The terms of spin 5/2 of i⁷ with Coulomb repulsion in a trap: a test of Hund's first rule by pair counting

Seven electrons occupy the 26 states of one l = 6 shell, without spin–orbit coupling. With n_λ the number of pairs of orbital angular momentum λ,
H = 100 n₀ + 52 n₁ + 40 n₂ + 17 n₃ + 11 n₄ − 4 n₅ − 6 n₆ − 16 n₇ − 14 n₈ − 20 n₉ − 11 n₁₀ − 12 n₁₁ + 32 n₁₂,
scaled and rounded from Coulomb repulsion between nodeless oscillator orbitals, less its monopole part. Bound E, the lowest of the 994 terms of spin 5/2, and compare it with the term that Hund's rules pick.

Bounds are rounded outwards (lower ones down, upper ones up), the certificate's collected terms down, and the distance to Hund's term up. Gaps and percentages come from the printed numbers.

Hund's term ⁸(L = 21) occurs once and contains the determinant with m = 6, 5, 4, 3, 2, 1, 0 up. That has n₁ = 3/13, n₃ ≈ 0.881, n₅ ≈ 1.95, n₇ ≈ 3.51, n₉ ≈ 5.67 and n₁₁ ≈ 8.75, so, from the unrounded numbers, E(⁸(L = 21)) ≈ −255.44. Likewise m = 6, 5, 4, 3, 2, 1 up and m = 6 down is a ⁶(L = 27) state with n₃ ≈ 0.343, n₅ ≈ 1.11, n₇ ≈ 2.41, n₈ = 11/38, n₉ ≈ 4.97, n₁₀ ≈ 1.30, n₁₁ ≈ 8.67 and n₁₂ = 44/23, so, from the unrounded numbers, E ≤ −197.7.

Minimizing ⟨H⟩ over mean n_λ ≥ 0, under conditions that every state obeys, bounds E from below. Of the 21 pairs, spin 5/2 makes Y = n₁ + n₃ + n₅ + n₇ + n₉ + n₁₁ = S(S + 1)/2 + 3·7·5/8 = 35/2 triplets. So E ≥ −399.0, at n₈ = 7/2 and n₉ = 35/2. The squares of the charge and spin multipoles of rank k ≤ 12 can't be negative: G_k = 7 + 2 Σ R_k n_λ ≥ 0 and G′_k = 21 + 2 (Σ_(λ odd) − 3 Σ_(λ even)) R_k n_λ ≥ 0, with the 6j symbol R_k = 13(−1)^λ{6 6 λ; 6 6 k}. With v particles unpaired (the seniority), the quasi-spin Casimir gives n₀ = (7 − v)(21 − v)/52. The levels divide into 73 with v = 5 and 921 with v = 7, so n₀ ≤ 8/13.

Each step imposes the violated condition that raises the bound most. Only the closest runners-up are named, and bounds come from the unrounded minima.
1. G₂ = 7 + (770 n₀ + 715 n₁ + 609 n₂ + 460 n₃ + 280 n₄ + 85 n₅ − 105 n₆ − 266 n₇ − 370 n₈ − 385 n₉ − 275 n₁₀ + 484 n₁₂)/385 is −13.9 there. Imposing G₂ ≥ 0 gives E ≥ −288.1, at n₈ = 7/2, n₉ = 40/11 and n₁₁ = 305/22. In its place, G₇ (which was −6.1) would give −382.4, G₈ (which was −1.1) would give −389.8 and G₆ (which was −1.1) would give −396.7.
2. G₄ = 7 + (47124 n₀ + 35904 n₁ + 17136 n₂ − 2907 n₃ − 17297 n₄ − 20880 n₅ − 12600 n₆ + 3066 n₇ + 16542 n₈ + 16632 n₉ − 1584 n₁₀ − 22869 n₁₁ + 9801 n₁₂)/23562 is −63/44 there. Imposing G₄ ≥ 0 gives E ≥ −278.4, at n₃ ≈ 0.502, n₈ = 7/2, n₉ ≈ 4.24 and n₁₁ ≈ 12.76. In its place, G₃ (which was −3.6) would give −283.8, G₅ (which was −2.6) would give −286.2 and G₆ (which was −2.2) would give −286.6.
3. G₆ = 7 + (14212 n₀ + 7106 n₁ − 1938 n₂ − 6460 n₃ − 3800 n₄ + 2451 n₅ + 5253 n₆ + 1086 n₇ − 4710 n₈ − 2365 n₉ + 5797 n₁₀ − 2904 n₁₁ + 484 n₁₂)/7106 is −2.40 there. Imposing G₆ ≥ 0 gives E ≥ −273.3, at n₃ ≈ 0.551, n₆ ≈ 1.67, n₈ ≈ 1.83, n₉ ≈ 5.44 and n₁₁ ≈ 11.51. In its place, G₃ (which was −3.2) would give −273.6.
4. G₃ = 7 − (308 n₀ + 264 n₁ + 184 n₂ + 83 n₃ − 19 n₄ − 100 n₅ − 140 n₆ − 126 n₇ − 58 n₈ + 44 n₉ + 132 n₁₀ + 121 n₁₁ − 121 n₁₂)/154 is −1.69 there. Imposing G₃ ≥ 0 gives E ≥ −271.8, at n₃ ≈ 0.568, n₆ ≈ 1.06, n₇ ≈ 1.75, n₈ ≈ 2.44, n₉ ≈ 3.83 and n₁₁ ≈ 11.35.
5. G₅ = 7 − (5236 n₀ + 3366 n₁ + 578 n₂ − 1700 n₃ − 2320 n₄ − 1107 n₅ + 903 n₆ + 1974 n₇ + 930 n₈ − 1375 n₉ − 1749 n₁₀ + 1936 n₁₁ − 484 n₁₂)/2618 is −1.6 there. Imposing G₅ ≥ 0 gives E ≥ −271.2, at n₃ ≈ 0.374, n₅ ≈ 1.05, n₆ ≈ 0.785, n₇ ≈ 0.788, n₈ ≈ 2.72, n₉ ≈ 4.31 and n₁₁ ≈ 10.98.
Now all 25 hold. For a certificate, subtract the conditions with rounded multipliers, collect terms, and give all 21 pairs the lowest coefficient:
H ≥ H − 19.6 G₂ − 6.18 G₄ − 1.02 G₆ − 1.35 G₃ − 0.381 G₅ + 5.04 (Y − 35/2)
≥ −287.917 + 49.862 n₀ + 13.007 n₁ + 6.477 n₂ + 0.791 n₃ + 1.323 n₄ + 0.799 n₅ + 0.800 n₆ + 0.804 n₇ + 0.800 n₈ + 0.802 n₉ + 3.485 n₁₀ + 0.797 n₁₁ + 3.588 n₁₂
≥ −287.917 + 21·0.791 ≥ −271.4. The unrounded certificate, which isn't printed, proves the stronger −271.2.

The best S = 5/2 vector in 1,088 determinants, with n_λ ≈ 0, 0.12, 0.14, 0.51, 0.40, 1.28, 0.71, 2.59, 0.93, 4.74, 0.91, 8.26, 0.41, gives E ≤ −229.8. Its excess of 41.6 over −271.4 comes from the certificate's terms (multiplier times value in the unrounded state), led by 19.6·0.867 for G₂ (41%), 6.18·1.85 for G₄ (27%), 1.02·2.96 for G₆ (7%), 1.35·2.05 for G₃ (7%) and 2.694·0.907 for n₁₀ (6%). The linear program (6 ms) leaves a gap of 161% of 25.7, that vector's distance to ⁸(L = 21). For O cubic in the fermion operators, O†O + OO† ≥ 0 has no three-body part. These T1 and T2 conditions (0.3 s) raise the bound to −246.7 (gap 66%).
So 8.7 ≤ E − E(⁸(L = 21)) ≤ 25.7, with the lower bound from the run with T1 and T2, whose own certificate isn't printed. The terms of spin 5/2 obey Hund's first rule, though the linear program alone can't show it.

Lower and upper bounds on the lowest term of each spin, measured from ⁸(L = 21):
S | how many | linear program | + T1, T2 | at most
7/2 | 94 | −32.2 | −12.7 | 0.0
5/2 | 994 | −15.8 | 8.7 | 25.7
3/2 | 3,496 | −2.3 | 25.3 | 45.2
1/2 | 4,484 | 7.2 | 35.5 | 59.0
The ground state has S = 7/2, and a change of spin costs at least 8.7.